Weighted clusters for a compass-type model on the square lattice with third-neighbour bonds, K = (1, 0.8)

Spins 1/2 with Pauli matrices σ = (X, Y, Z) sit on the infinite square lattice with third-neighbour bonds. Its 2D cell has one site (A), and A(1,0) is A shifted by (1,0) cells. Each cell's four bonds form two symmetry classes:
class 1, K₁ = 1: x-bonds A–A(1,0), A–A(0,1) (first neighbours, making a connected net)
class 2, K₂ = 0.8: y-bond A–A(2,0); z-bond A–A(0,2) (third neighbours, making separate nets)
H = Σ K σᵞᵢσᵞⱼ counts each bond once. Here γ is the bond's own axis. Bound the ground-state energy per site, e.

Bounds are rounded outwards (lower ones down, upper ones up). Unless stated otherwise, gaps and percentages come from the printed numbers.

Let k₁, k₂ be the means of ⟨σᵞσᵞ⟩ over each class. Then e = 2k₁ + 1.6 k₂. A symmetry that permutes the bonds' axes permutes X, Y and Z with them, by a rotation that includes time reversal if the permutation is odd. A site's half of its bonds splits by axis into anticommuting sums, with norms (2, 0.8, 0.8) at A. Their squares add, so e ≥ −√(2² + 0.8² + 0.8²) ≥ −2.2979.

Any state bounds e from above. These repeat a unit along the given cell vectors, perhaps with commuting or disjoint gates on top, so that interval arithmetic can evaluate them on the infinite lattice.
optimized unit | repeated by | e ≤
two unentangled spins | (1,1) (1,−1) | −2 + 10⁻⁶
two spins with 8 commuting gates exp(−iθSᶻSᶻ), one a bond, in local axes | (1,1) (1,−1) | −2.0788
one 16-site cluster | (4,0) (0,4) | −2.0400
one 16-site cluster joined by four 4-site gates | (4,0) (0,4) | −2.0599

For Anderson's cluster bound, spread one cell's total couplings, 2 for k₁ and 1.6 for k₂, over the matching terms in a cluster, to make an operator W. Averaged over its symmetry copies, ⟨W⟩ = e in the ground state, so e ≥ λ for its lowest eigenvalue λ. The weights can be tuned, and other terms added with weights that cancel over equivalent places, since neither changes that average. These are six of 50 clusters tried with tuned weights, each the best trade-off of bound and simplicity in its size range, except III, picked as a weaker contrast:
I, a class-2 square with one of its 20 neighbours: A, A(2,0), A(2,2), A(0,2), A(1,0)
II, a triangle with four of its 16 neighbours: A, A(1,0), A(−1,0), A(2,0), A(−2,0), A(3,0), A(−3,0)
III, a class-2 square with four of its 20 neighbours: A, A(2,0), A(2,2), A(0,2), A(1,0), A(0,1), A(2,1), A(1,2)
IV, A with its eight neighbours: A, A(1,0), A(−1,0), A(0,1), A(0,−1), A(2,0), A(−2,0), A(0,2), A(0,−2)
V, a triangle with eight of its 16 neighbours: A, A(1,0), A(−1,0), A(0,1), A(0,−1), A(0,2), A(0,−2), A(2,0), A(−2,0), A(3,0), A(−3,0)
VI, a class-2 bond with nine of its 13 neighbours and two further sites: A, A(2,0), A(1,0), A(−1,0), A(3,0), A(−2,0), A(4,0), A(1,2), A(1,−2), A(0,2), A(0,−2), A(2,2), A(2,−2)

The table has certified lower bounds on e, with the number of free weights in brackets. The gap is from a row's best bound to the best trial state's energy, relative to that energy's magnitude, 2.0788.
cluster | sites | bonds by class | equal weights | tuned weights | added pair terms | added four-site terms | gap | seconds
I | 5 | 2+4 | −2.5558 | −2.2979 (2) | −2.2979 (7) | −2.2979 (15) | 11% | 0.1
II | 7 | 6+5 | −2.2595 | −2.2272 (4) | −2.2196 (18) | −2.2195 (162) | 6.8% | 0.7
III | 8 | 8+6 | −2.2381 | −2.2343 (1) | −2.1857 (3) | −2.1839 (6) | 5.1% | 0.5
IV | 9 | 8+6 | −2.1970 | −2.1628 (2) | −2.1027 (6) | −2.1010 (12) | 1.1% | 0.4
V | 11 | 10+8 | −2.2027 | −2.1399 (8) | −2.0937 (41) | not run | 0.72% | 11
VI | 13 | 10+13 | −2.1696 | −2.1024 (8) | −2.0844 (55) | not run | 0.27% | 49
On VI, tuned weights close 74% of the gap from −2.1696 and added pair terms 20%.

Number the sites of VI from 1 to 13. Each row's terms share its weight evenly.
for | terms | equal weight | mean in a ground state of that W | tuned weight
k₁ | 1–3, 2–3 | 0.4 | −0.850 | 1.56
k₁ | 1–4, 2–5 | 0.4 | −0.901 | 0.27
k₁ | 4–6, 5–7 | 0.4 | −0.958 | 0.02
k₁ | 8–10, 8–12, 9–11, 9–13 | 0.8 | −0.910 | 0.15
k₂ | 1–2 | 8/65 | −0.180 | 0.18
k₂ | 1–6, 2–7 | 16/65 | −0.224 | 0.23
k₂ | 1–10, 1–11, 2–12, 2–13 | 32/65 | −0.212 | 0.43
k₂ | 3–4, 3–5 | 16/65 | −0.188 | 0.38
k₂ | 3–8, 3–9 | 16/65 | −0.207 | 0.37
k₂ | 10–12, 11–13 | 16/65 | −0.320 | 0.01
Equal weights let k₂ be −0.320 on 10–12 but −0.180 on the equivalent 1–2. Tuning gives these two terms the weights 0.0050 and 0.18, and both means become −0.150 in a mixture of the tuned W's lowest states. With these rounded weights, interval Cholesky factorization proves W ≥ −2.1025, so e ≥ −2.1025. The table's −2.1024 comes from a separate certificate, with the weights tuned to seven decimals.

That optimum still tells apart operators that the lattice makes equivalent. Added terms equalize the sets (a), (b) and (c) in turn, each the best of up to four tried, using 13 of the 47 further free weights.
set | added terms | mean just before its turn | weight
(a) | X₁X₂ | 0.941 | −0.137
(a) | X₂X₇, X₁X₆ | 0.913 | −0.176
(a) | X₁X₁₀, X₂X₁₂, X₁X₁₁, X₂X₁₃ | −0.0001 | −0.323
(a) | X₃X₅, X₃X₄ | 0.945 | 0.54
(a) | X₃X₈, X₃X₉ | −0.0001 | −0.03
(a) | X₁₀X₁₂, X₁₁X₁₃ | 0.936 | 0.126
(b) | Y₁Y₇, Y₂Y₆ | 0.053 | −0.058
(b) | Y₄Y₅ | 0.185 | 0.018
(b) | Z₈Z₉ | 0.181 | 0.01
(b) | Z₁₀Z₁₁, Z₁₂Z₁₃ | 0.157 | 0.03
(c) | Y₁Y₁₂, Y₁Y₁₃, Y₂Y₁₀, Y₂Y₁₁ | −0.016 | −0.026
(c) | Z₁Z₁₂, Z₁Z₁₃, Z₂Z₁₀, Z₂Z₁₁ | −0.009 | −0.007
(c) | Y₄Y₈, Y₄Y₉, Y₅Y₈, Y₅Y₉ | −0.125 | −0.002
(c) | Z₄Z₈, Z₄Z₉, Z₅Z₈, Z₅Z₉ | 0.108 | 0.013
(c) | Y₆Y₁₀, Y₆Y₁₁, Y₇Y₁₂, Y₇Y₁₃ | −0.011 | 0.011
(c) | Z₆Z₁₀, Z₆Z₁₁, Z₇Z₁₂, Z₇Z₁₃ | −0.014 | 0.011
The ten earlier weights are now 1.443, 0.706, −0.12, −0.029, 0.269, 0.259, 0.559, 0.301, 0.182, 0.03. With this rounding, W ≥ −2.0869, so e ≥ −2.0869, a gain of 0.0156. With unrounded weights, the three steps bring 62%, 30% and 8% of the gain. The table's −2.0844 comes from a separate certificate, with all 55 free weights tuned to seven decimals.

The best lower bound is the table's entry for VI with added pair terms, whose certificate isn't printed. So −2.0844 ≤ e ≤ −2.0788, which is 0.0788 to 0.0844 below the unentangled state's −2. Diagonalizing 14 sites with periods (4,−2) (1,3) gives an uncertified −2.0848, which the lower bound rules out for the infinite lattice.
uncertified mean | optimum of cluster VI | best trial state | difference × coefficient in e
k₁ | −0.9527 | −0.9618 | −0.0182
k₂ | −0.1118 | −0.0971 | 0.0235
The last column adds up to 0.0053, which differs from cluster VI's gap of 0.0056 owing to rounding.

Retuning cluster V, without added terms, at other values of K₂ gives these bounds, beside its uncertified means:
K₂ | e ≥ | k₁ | k₂
0.2 | −2.0071 | −1.00 | −0.04
0.4 | −2.0303 | −0.98 | −0.08
0.6 | −2.0730 | −0.96 | −0.13
1 | −2.2375 | −0.83 | −0.29
1.2 | −2.3737 | −0.72 | −0.39
1.6 | −2.7548 | −0.51 | −0.54
Used as a trial state at another K₂, the original ground state has energy e + (2k₂)(K₂ − 0.8), which can't be below that row's bound. Since e ≤ −2.0788, K₂ = 1.2 gives k₂ ≥ (−2.3737 + 2.0788)/0.8 ≥ −0.369 and K₂ = 0.4 gives k₂ ≤ (−2.0303 + 2.0788)/(−0.8) ≤ −0.060.